A static Holstein distortion of the spinless t–V model on a chain with four-rings and six sites per cell at n = 1/2

Spinless fermions move on an infinite one-dimensional lattice with sites A, B, C, D, E and F in each cell. Each cell's bonds, with the far end's cell offset in brackets, are of three types:
  α: A–D, A–F, B–D, B–F
  β: C–D, E–F
  γ: B–A(1)
Coordination numbers are 3 for A, B, D and F, and 1 for C and E.

  H = Σ_bonds [−t T_ij + V q_i q_j],

with T_ij = c†_i c_j + h.c. and q_i = n_i − ½. Here t = 1 and V = −1. There are n = 1/2 fermions per site, or 3 per cell, and e is the ground-state energy per site. A static distortion adds u n_i to H on C, and subtracts it on E, at an elastic cost Ku² per site, with |u| ≤ 4. For which K does the minimum of Φ = e(u) + Ku² provably lie at u ≠ 0, and where?

Bounds on e, Φ and |u| are rounded outwards (lower ones down, upper ones up), and the limits on K down. Gaps come from the printed numbers.

Lower bounds come from Anderson's argument. In a symmetry-averaged state equivalent terms have equal means, so one cell of H − μ Σ q_i has the same mean as any cluster operator h with the same total coefficient for each type of term. That mean is at least the lowest level of h over all particle numbers. The equivalent sites are A ~ B, C ~ E and D ~ F. At u ≠ 0 only the symmetries that keep the distortion count, so some types split. The coefficients are optimized on the sites B0 C0 D0 E0 F0 A1, and then on A0 B0 C0 D0 E0 F0 A1 B1 C1 D1 E1 F1 A2, in 2 s a point. Sites are named by position, so B1 is site B of cell 1. Upper bounds are from matrix-product states of bond dimension up to 56. The gap between the two is given relative to the energy 0.5570 that the undistorted trial state gains over uncorrelated sites, filled at random. At u = 0 these have energy 0.

At u = 0, with sites numbered from 1 as listed, the coefficients on six sites round to
  h = −4(T_13 + T_15)/2 − 2(T_23 + T_45)/2 − T_16 − 4(q_1 q_3 + q_1 q_5)/2 − 2(q_2 q_3 + q_4 q_5)/2 − q_1 q_6.
With 0, 1, 2, … fermions the lowest levels are about −1.75, −3.15, −3.63, −3.810, −3.63, −3.15, −1.75. The proved minimum gives e ≥ −3.8105/6 ≥ −0.6351.

At u = 2, the coefficients on six sites, at μ = 0, round to
  h = −2 T_13 − 2 T_15 − T_23 − T_45 − T_16 − 2 q_1 q_3 − 2 q_1 q_5 − q_2 q_3 − q_4 q_5 − q_1 q_6 + 2 q_2 − 2 q_4.
The levels are about −1.75, −3.73, −4.970, −4.91, −4.970, −3.73, −1.75. The proved minimum gives e ≥ −4.9701/6 ≥ −0.8284.

The table's other lower bounds, including all those on 13 sites, come from separate certificates that are not shown. Unless stated otherwise, what follows uses the better lower bound in each row.
u | lower bound, 6 sites | lower bound, 13 sites | upper bound | gap
0 | −0.6351 | −0.5629 | −0.5570 | 1.1%
0.25 | −0.6389 | −0.5679 | – | –
0.5 | −0.6499 | −0.5819 | −0.5752 | 1.2%
1 | −0.6896 | −0.6326 | −0.6243 | 1.5%
1.5 | −0.7554 | −0.6997 | −0.6910 | 1.6%
2 | −0.8284 | −0.7731 | −0.7646 | 1.5%
2.5 | −0.9045 | −0.8496 | −0.8413 | 1.5%
3 | −0.9826 | −0.9280 | −0.9198 | 1.5%
4 | −1.1428 | −1.0880 | – | –

The lattice distorts if some trial state has Φ below the lower bound at u = 0:
  u = 0.5: (−0.5629 + 0.5752)/0.5² proves it for K < 0.049
  u = 1: (−0.5629 + 0.6243)/1² proves it for K < 0.061
  u = 1.5: (−0.5629 + 0.6910)/1.5² proves it for K < 0.056
  u = 2: (−0.5629 + 0.7646)/2² proves it for K < 0.050
  u = 2.5: (−0.5629 + 0.8413)/2.5² proves it for K < 0.044
  u = 3: (−0.5629 + 0.9198)/3² proves it for K < 0.039
So u ≠ 0 for every K < 0.061. The bound from six sites would reach K < 0.032. If the trial energy at u = 0 were exact, the limit would be 0.072.

A symmetry reverses u, and e is concave in u since H is linear in it. So between grid points e lies above the chords of the lower bounds. At K = 0.049 the best trial state has Φ ≤ −0.6910 + 0.049 × 1.5² ≤ −0.5807.
range of u | slope of the chord | Φ is at least | verdict
0 to 0.25 | −0.02 | −0.5650 | excluded
0.25 to 0.5 | −0.056 | −0.5697 | excluded
0.5 to 1 | −0.1014 | −0.5836 | possible
1 to 1.5 | −0.1342 | −0.5903 | possible
1.5 to 2 | −0.1468 | −0.5895 | possible
2 to 2.5 | −0.153 | −0.5771 | excluded
2.5 to 3 | −0.1568 | −0.5434 | excluded
3 to 4 | −0.16 | −0.4870 | excluded
Solving for the crossings, and rounding outwards, leaves 0.78 ≤ |u| ≤ 1.93.

At K = 0.034, u = 2.5 gives Φ ≤ −0.6288, which leaves 1.63 ≤ |u| ≤ 2.84. At K = 0.1, u = 0 gives Φ ≤ −0.5570, which leaves |u| ≤ 0.5. At K = 0.3, u = 0 gives Φ ≤ −0.5570, which leaves |u| ≤ 0.18.